Consistent marginals for the spin-½ XYZ chain with a field along z

Each site n ∈ ℤ has a spin Sₙ of length ½ (ħ = 1), and

H = Σₙ [−SˣₙSˣₙ₊₁ − 0.5 SʸₙSʸₙ₊₁ − 2 SᶻₙSᶻₙ₊₁ − 0.25 Sᶻₙ].

Bound the ground-state energy per site, e, by requiring a cluster's density matrix to look translation invariant.

Gaps and percentages come from the printed, rounded numbers.

On S₁S₂S₃, sharing each term equally among its copies gives

K = −(1/2) (Sˣ₁Sˣ₂ + Sˣ₂Sˣ₃) − (1/4) (Sʸ₁Sʸ₂ + Sʸ₂Sʸ₃) − Sᶻ₁Sᶻ₂ − Sᶻ₂Sᶻ₃ − (1/12) (Sᶻ₁ + Sᶻ₂ + Sᶻ₃),

whose translates add up to H. The sectors of K begin at −0.63761 for even parity of the number of steps down from all spins up and −0.403 for odd. The lowest is a root of 2304λ³ + 96λ² − 968λ − 59. So e ≥ −0.63761 (bounds are verified and rounded outwards). Averaged over translations, the true state has the same reduced density matrix (marginal) on S₁S₂ and S₂S₃, and minimizing ⟨K⟩ under that condition raises the bound to −0.63380. To see what matters, each row below requires one more operator to have the same mean on all its copies in the cluster. Each was picked for its gain and simplicity, from up to 13 tried at that step.

operator | copies' means in the previous optimal density matrix | e ≥ | part of the full gain so far
Sᶻₙ | 0.489, 0.480, 0.489 | −0.63380 | 100%

The multipliers of these conditions add terms that cancel between translates. Rounded, they give the certificate

K′ = −0.5 Sˣ₁Sˣ₂ − 0.5 Sˣ₂Sˣ₃ − 0.25 Sʸ₁Sʸ₂ − 0.25 Sʸ₂Sʸ₃ − Sᶻ₁Sᶻ₂ − Sᶻ₂Sᶻ₃ + 0.3125 Sᶻ₁ − 0.875 Sᶻ₂ + 0.3125 Sᶻ₃.

On ↑↑↑, ↑↓↓, ↓↑↓, ↓↓↑ the matrix is [[−0.625, −0.0625, 0, −0.0625], [−0.0625, 0.4375, −0.1875, 0], [0, −0.1875, −0.25, −0.1875], [−0.0625, 0, −0.1875, 0.4375]]. The sectors of K′ begin at −0.63380 for even parity and −0.528 for odd. The lowest is a root of 1024λ³ + 448λ² − 312λ − 117. So e ≥ −0.63380.

On S₁…S₄, equal shares give −0.63544, and equal marginals on S₁S₂S₃ and S₂S₃S₄ give −0.63205.

operator | copies' means in the previous optimal density matrix | e ≥ | part of the full gain so far
SᶻₙSᶻₙ₊₁ | 0.248, 0.241, 0.248 | −0.63367 | 52%
SˣₙSˣₙ₊₁ | 0.032, 0.043, 0.032 | −0.63205 | 100%

Rounded, the multipliers of these conditions give

K″ = −0.42 Sˣ₁Sˣ₂ − 0.16 Sˣ₂Sˣ₃ − 0.42 Sˣ₃Sˣ₄ − 0.17 Sʸ₁Sʸ₂ − 0.16 Sʸ₂Sʸ₃ − 0.17 Sʸ₃Sʸ₄ + 0.04 Sᶻ₁Sᶻ₂ − 2.08 Sᶻ₂Sᶻ₃ + 0.04 Sᶻ₃Sᶻ₄ − 0.06 Sᶻ₁ − 0.065 Sᶻ₂ − 0.065 Sᶻ₃ − 0.06 Sᶻ₄.

The sectors of K″ begin at −0.63206 for even parity and −0.613 for odd. So e ≥ −0.63206. The last row's −0.63205 uses the multipliers before rounding, in a separate certificate.

Matrix-product states of bond dimension χ give e ≤ −0.631548 (χ = 2) and −0.631559 (χ = 4 to 32). The best product state found has −0.625000, so the correlation energy is about 0.006559. The table's three lower bounds impose no condition, equal means for the terms of H, and equal marginals. The gap from the third to −0.631559 is given relative to the correlation energy.

cluster | states | no condition | terms of H | marginals | gap | time
S₁S₂S₃ | 8 | −0.63761 | −0.63380 | −0.63380 | 34% | 0.01 s
S₁…S₄ | 16 | −0.63544 | −0.63205 | −0.63205 | 7.5% | 0.02 s
S₁…S₅ | 32 | −0.6344 | −0.631645 | −0.631645 | 1.3% | 0.02 s
S₁…S₆ | 64 | −0.6338 | −0.631579 | −0.631579 | 0.30% | 0.04 s
S₁…S₇ | 128 | −0.6334 | −0.631565 | −0.631564 | 0.076% | 0.3 s

Hence −0.631564 ≤ e ≤ −0.631559. The lower bound comes from the marginals on S₁…S₇, by a separate certificate that is not printed.

uncertified mean | optimum on 3 spins | on 7 | trial state
SˣₙSˣₙ₊₁ | 0.037 | 0.027 | 0.027
SʸₙSʸₙ₊₁ | −0.032 | −0.026 | −0.026
SᶻₙSᶻₙ₊₁ | 0.245 | 0.247 | 0.247
Sᶻₙ | 0.490 | 0.494 | 0.494

The optimum has entropy under 0.01 bits on S₁S₂S₃ but 0.08 on S₁S₂, a drop that no translation-invariant state can have. On S₁…S₇ the drop is 0.051 bits.

With coefficient g on O = Sᶻₙ, equal marginals within S₁…S₆ and freshly optimized trial states with χ ≤ 16 give:

g | e ≥ | e ≤ | product state | gap | ⟨O⟩ at the optimum | in the trial state
−0.125 | −0.569894 | −0.569859 | −0.562500 | 0.48% | 0.493 | 0.493
−0.25 | −0.631579 | −0.631559 | −0.625000 | 0.30% | 0.494 | 0.494
−0.375 | −0.693432 | −0.693419 | −0.687500 | 0.22% | 0.495 | 0.495
−0.5 | −0.755404 | −0.755395 | −0.750000 | 0.17% | 0.496 | 0.496
−0.75 | −0.879592 | −0.879587 | −0.875000 | 0.11% | 0.497 | 0.497